3 + 12 unequal charges on the sphere S³ with the Riesz repulsion 1/r²

15 classical particles lie on the unit sphere in ℝ⁴: 3 of kind A with charge q = 1 and 12 of kind B with charge q = 10. A pair at chord distance r has the energy qq′ times 1/r². Enclose the lowest total energy E₀.

Bounds are rounded outwards (lower ones down, upper ones up). Unless stated otherwise, gaps come from the printed bounds, and shares of the gap are rounded so that they add up.

With t = x·y = 1 − r²/2, two unit charges have f(t) = 1/(2 − 2t). The zonal polynomials of S³ are P₁ = t, P₂ = (4t² − 1)/3, P₃ = 2t³ − t, P₄ = (16t⁴ − 12t² + 1)/5, … By the addition theorem, Σ_ij z_i z_j P_k(t_ij) ≥ 0 for any weights z.

First take z = q. Then any h = Σ c_k P_k ≤ f with c₁, c₂, … ≥ 0 gives E₀ ≥ [15129c₀ − 1203h(1)]/2, as Σq = 123 and Σq² = 1203. That is the Delsarte–Yudin problem for M = 5043/401 ≈ 12.576 equal particles. If their low multipoles vanished, a particle's partners would have Σ t^j = M⟨t^j⟩ − 1, with the uniform average ⟨t^j⟩, that is −1, 2.144, −1, 0.572, … The best h of degree m touches f at the nodes t of their Gauss or Radau rule, with weights w, and proves 601.5 Σ w f. The table uses the unrounded t and w.
m | t (w) | f(t) | lower bound
1 | −0.086 (11.58) | 0.4602 | 3204
2 | −1 (2.03), 0.108 (9.54) | 0.2500, 0.5606 | 3524
3 | −0.634 (4.31), 0.238 (7.27) | 0.3060, 0.6563 | 3662.2

A single h touches f at the same t for all pairs, whatever their charges. Instead give pairs of the kinds a and b their own h_ab = c_ab + Σ G_k[a, b] P_k ≤ f. If the matrices G_k are positive semidefinite, each multipole term T_k = ½ Σ_ij q_i q_j G_k[a_i, a_j] P_k(t_ij) is nonnegative, and E is a constant plus Σ_pairs qq′(f − h_ab) + Σ T_k. A certificate of degree 4, checked in interval arithmetic, is
h_AA = 0.66719 + 1.1374 P₁ + 1.0595 P₂ + 1.0582 P₃ + 0.7189 P₄
h_AB = 0.67849 + 0.8712 P₁ + 0.6755 P₂ + 0.4107 P₃ + 0.0612 P₄
h_BB = 0.63655 + 0.6883 P₁ + 0.4307 P₂ + 0.1594 P₃ + 0.0053 P₄
The G_k pass an exact positivity test, with determinants 0.024, 2.6×10⁻⁵, 2.6×10⁻⁶, 6.5×10⁻⁵. The constant is qq′c_ab for each pair, less ½q² Σ_k G_k[a, a] for each particle:
E₀ ≥ 3 × 0.66719 + 360 × 0.67849 + 6600 × 0.63655 − 1.5 × 3.974 − 600 × 1.2837 = 3671.30697.

Semidefinite programs give the best certificates. The middle columns are the dual optimum's nearest shell with at least 0.05 partners, as t (partners), and are uncertified.
degree | A around A | A around B | B around B | lower bound | seconds
1 | 0.063 (2) | −0.011 (3) | −0.091 (11) | 3205 | 0.05
2 | 0.344 (0.9) | 0.232 (2.43) | 0.101 (9.09) | 3526 | 0.07
4 | −0.186 (1.23) | 0.476 (1.53) | 0.222 (7.04) | 3671.48 | 0.1
5 | −0.186 (1.23) | 0.476 (1.53) | 0.222 (7.04) | 3671.48 | 0.1
9 | −0.222 (1.4) | 0.475 (1.54) | 0.23 (6.81) | 3674.86 | 0.2
16 | −0.224 (1.4) | 0.475 (1.54) | 0.23 (6.81) | 3674.86 | 0.4

The best of 800 numerical descents has its nearest pairs in these ranges (up to four in a row).
pairs | t (partners) | energy of all such pairs
A around A | 0.01 (1.33), −1 (0.67) | 1.26
A around B | 0.49 to 0.48 (1.5), −0.48 to −0.5 (1.5) | 234.37
B around B | 0.28 to 0.2 (6), 0.05 (1), −0.5 to −0.54 (2), −0.74 (2) | 3444.38
So 3674.86 ≤ E₀ ≤ 3680.01. Relative to the correlation energy (the 3283 saved over random positions), the gap is 0.54% with a single h of degree 3, and with matrices 14% at degree 1, 4.7% at 2, 0.26% at 4, 0.26% at 5, 0.16% at 9 and 0.16% at 16.

From unrounded values, the last gap comes from f − h on BB pairs (53%), T₇ (28%), T₄ (6%), T₃ (5%) and other terms, each no larger (8% in all). In the degree-16 certificate, the top eigenvectors of G₁, G₂, …, times the charges, weight a B 8.19, 6.56, 4.48, 0.76 times as much as an A, against the charge ratio 10.